Order of two Bloch levels at Γ in an orthorhombic lattice with space group P2₁2₁2

A particle in the infinite continuum has H = −∇² + V, with

V = −0.2 C₁ − 0.2 C₂ + 0.3 C₃ + 0.2 C₄
C₁ = cos z
C₂ = cos y sin z
C₃ = cos x cos y cos z
C₄ = sin x sin y sin z

The coordinates are the phases bᵢ·r of the cell's reciprocal basis, so ∇² = ∂x² + 0.75∂y² + 1.25∂z², with energies in units of ħ²b₁²/2m. Reciprocal vectors G = (h, j, l) have integer entries, and |G|² = h² + 0.75j² + 1.25l².

At Bloch vector k = (0, 0, 0), sector A is even under (x, y, z) → (−x, −y, z), and odd under (−x + π, y + π, −z). Sector B is even under (x + π, −y + π, −z), and odd under (−x, −y, z). Bound their lowest levels, E_A and E_B, and Δ = E_B − E_A.

Bounds are rounded outwards (lower ones down, upper ones up). Percentages and bounds on Δ come from the printed numbers.

Term by term V ≥ −(0.2×1 + 0.2×1 + 0.3×1 + 0.2×1) = −0.9, and subdividing the cell proves V ≥ v = −0.539.

Sector A has symmetrized waves of kinetic energy 0.75, 1, 1.25, …, of which twelve are needed.

function | kinetic energy t | mean square
f₁ = cos y | 0.75 | 1/2
f₂ = sin z | 1.25 | 1/2
f₃ = sin x sin y | 1.75 | 1/4
f₄ = cos y cos z | 2 | 1/4
f₅ = cos x cos z | 2.25 | 1/4
f₆ = cos 2y sin z | 4.25 | 1/4
f₇ = sin 2z | 5 | 1/2
f₈ = cos x cos 2y cos z | 5.25 | 1/8
f₉ = sin x sin 2y sin z | 5.25 | 1/8
f₁₀ = cos y cos 2z | 5.75 | 1/4
f₁₁ = sin x sin y cos 2z | 6.75 | 1/8
f₁₂ = cos x cos y sin 2z | 6.75 | 1/8

C₁f₁ = f₄
C₂f₁ = (1/2) f₂ + (1/2) f₆
C₃f₁ = (1/2) f₅ + (1/2) f₈
C₄f₁ = (1/2) f₉
Vf₁ = −0.1 f₂ − 0.2 f₄ + 0.15 f₅ − 0.1 f₆ + 0.15 f₈ + 0.1 f₉
C₁f₂ = (1/2) f₇
C₂f₂ = (1/2) f₁ − (1/2) f₁₀
C₃f₂ = (1/2) f₁₂
C₄f₂ = (1/2) f₃ − (1/2) f₁₁
Vf₂ = −0.1 f₁ + 0.1 f₃ − 0.1 f₇ + 0.1 f₁₀ − 0.1 f₁₁ + 0.15 f₁₂

So f₁ has energy θ = 0.75, and squared couplings (after normalization) w₂ = 0.1² = 0.01, w₄ = 0.2²/2 = 0.02, w₅ = 0.15²/2 = 0.01125, w₆ = 0.1²/2 = 0.005, w₈ = 0.15²/4 = 0.005625 and w₉ = 0.1²/4 = 0.0025. Orthogonal to f₁ and f₂, H ≥ t + v ≥ 1 − 0.539 = 0.461. So E = 0.46 is a lower bound if the Schur complement of H − E on f₁ and f₂ is nonnegative. Each other function lowers that by at most the product of its couplings over t + v − E, which leaves 1/2 × [[a, b], [b, c]], with
a = 0.29 − 0.02/1.001 − 0.01125/1.251 − 0.005/3.251 − 0.008125/4.251 ≥ 0.2575
c = 0.79 − 0.005/0.751 − 0.01/4.001 − 0.005/4.751 − 0.008125/5.751 ≥ 0.7783
b = −0.1
As a > 0 and ac ≥ b², E_A ≥ 0.46. From above, f₁ + u f₂ has energy (0.75 − 0.2 u + 1.25 u²)/(1 + u²), and u = 0.19 gives E_A ≤ 0.731.

Sector B starts at t = 0.75, 1.75, 2, …, of which twelve are needed.

function | t | mean square
g₁ = sin y | 0.75 | 1/2
g₂ = sin y cos z | 2 | 1/4
g₃ = sin x sin z | 2.25 | 1/4
g₄ = cos x sin 2y | 4 | 1/4
g₅ = sin 2y sin z | 4.25 | 1/4
g₆ = sin x cos 2y sin z | 5.25 | 1/8
g₇ = cos x sin 2y cos z | 5.25 | 1/8
g₈ = sin y cos 2z | 5.75 | 1/4
g₉ = sin x sin 2z | 6 | 1/4
g₁₀ = sin 2y sin 2z | 8 | 1/4
g₁₁ = sin x cos 2y sin 2z | 9 | 1/8
g₁₂ = cos x sin 2y cos 2z | 9 | 1/8

C₁g₁ = g₂
C₂g₁ = (1/2) g₅
C₃g₁ = (1/2) g₇
C₄g₁ = (1/2) g₃ − (1/2) g₆
Vg₁ = −0.2 g₂ + 0.1 g₃ − 0.1 g₅ − 0.1 g₆ + 0.15 g₇
C₁g₂ = (1/2) g₁ + (1/2) g₈
C₂g₂ = (1/4) g₁₀
C₃g₂ = (1/4) g₄ + (1/4) g₁₂
C₄g₂ = (1/4) g₉ − (1/4) g₁₁
Vg₂ = −0.1 g₁ + 0.075 g₄ − 0.1 g₈ + 0.05 g₉ − 0.05 g₁₀ − 0.05 g₁₁ + 0.075 g₁₂

Here θ = 0.75, and w₂ = 0.2²/2 = 0.02, w₃ = 0.1²/2 = 0.005, w₅ = 0.1²/2 = 0.005, w₆ = 0.1²/4 = 0.0025 and w₇ = 0.15²/4 = 0.005625. Keeping g₁ and g₂, with E = 0.7254 below 1.75 − 0.539:
a = 0.0246 − 0.005/0.9856 − 0.005/2.9856 − 0.008125/3.9856 ≥ 0.01581
c = 0.6373 − 0.0028125/2.7356 − 0.005/4.4856 − 0.00125/4.7356 − 0.00125/6.7356 − (13/6400)/7.7356 ≥ 0.63444
b = −0.1
As a > 0 and ac ≥ b², E_B ≥ 0.7254. From above, g₁ + u g₂ has energy (0.75 − 0.2 u + u²)/(1 + 0.5 u²), and u = 0.16 gives E_B ≤ 0.7343.

So far −0.0056 ≤ Δ ≤ 0.2743, which leaves the order open. Now let P project on a sector's n functions of least kinetic energy, listed above or not. Ritz's upper bound ignores the rest. Schur's lower bound keeps the couplings to them, but lowers V to −0.539 among them. Aronszajn's lowers W = V + 0.539 ≥ 0 to WP(PWP)⁻¹PW, and also bounds the second level, which Temple's inequality needs.

sector | n | Ritz (upper) | Schur | Aronszajn | Temple | (upper − best lower)/splitting | time
A | 1 | 0.75 | 0.46 | 0.46 | no bound | 1204% | 3 ms
A | 3 | 0.731 | 0.686 | 0.692 | 0.537 | 162% | 4 ms
A | 8 | 0.7070 | 0.7031 | 0.7031 | 0.6533 | 16% | 4 ms
A | 19 | 0.70369 | 0.70356 | 0.70356 | 0.70102 | 0.54% | 6 ms
A | 42 | 0.70357467 | 0.70357401 | 0.70357401 | 0.70354547 | 0.0027% | 9 ms
A | 93 | 0.70357404 | 0.70357403 | 0.70357403 | 0.70357401 | 4.2×10⁻⁵% | 23 ms
B | 1 | 0.750 | 0.714 | 0.716 | 0.667 | 141% | 4 ms
B | 3 | 0.7342 | 0.7253 | 0.7256 | 0.7140 | 36% | 4 ms
B | 8 | 0.7310 | 0.7271 | 0.7272 | 0.7173 | 16% | 4 ms
B | 20 | 0.727684 | 0.727661 | 0.727661 | 0.727518 | 0.095% | 4 ms
B | 45 | 0.72766376 | 0.72766322 | 0.72766322 | 0.72765742 | 0.0022% | 6 ms
B | 107 | 0.72766325 | 0.72766324 | 0.72766324 | 0.72766324 | 4.2×10⁻⁵% | 21 ms

Hence 0.02408920 ≤ Δ ≤ 0.02408922, and A is lower. Among all the levels at this k (uncertified), E_A is band 2 and E_B is band 3.

First-order perturbation theory gives Δ = 0, missing the splitting. Second order gives 0.75 − 0.01/0.5 − 0.02/1.25 − 0.01125/1.5 − 0.005/3.5 − 0.008125/4.5 ≈ 0.703266 for A, which is provably too low, by about 1.3% of |Δ|. For B it gives 0.75 − 0.02/1.25 − 0.005/1.5 − 0.005/3.5 − 0.008125/4.5 ≈ 0.727433, which is provably too low, by about 0.96% of |Δ|.

Against E_B ≈ 0.727663, at n = 8 the Ritz value, 0.730907, is 0.003244 too high and the Schur bound, 0.727171, is 0.000492 too low. The omitted part of the state has mean kinetic energy 4.8 and mean potential −0.01 (uncertified), where the bound assumes −0.539. Giving every omitted function the least of their kinetic energies, 4.25, makes the Schur bound 0.726454, which multiplies its error by 2.5. Using the floor −0.9 instead makes the Schur bound 0.726737, which multiplies its error by 1.9.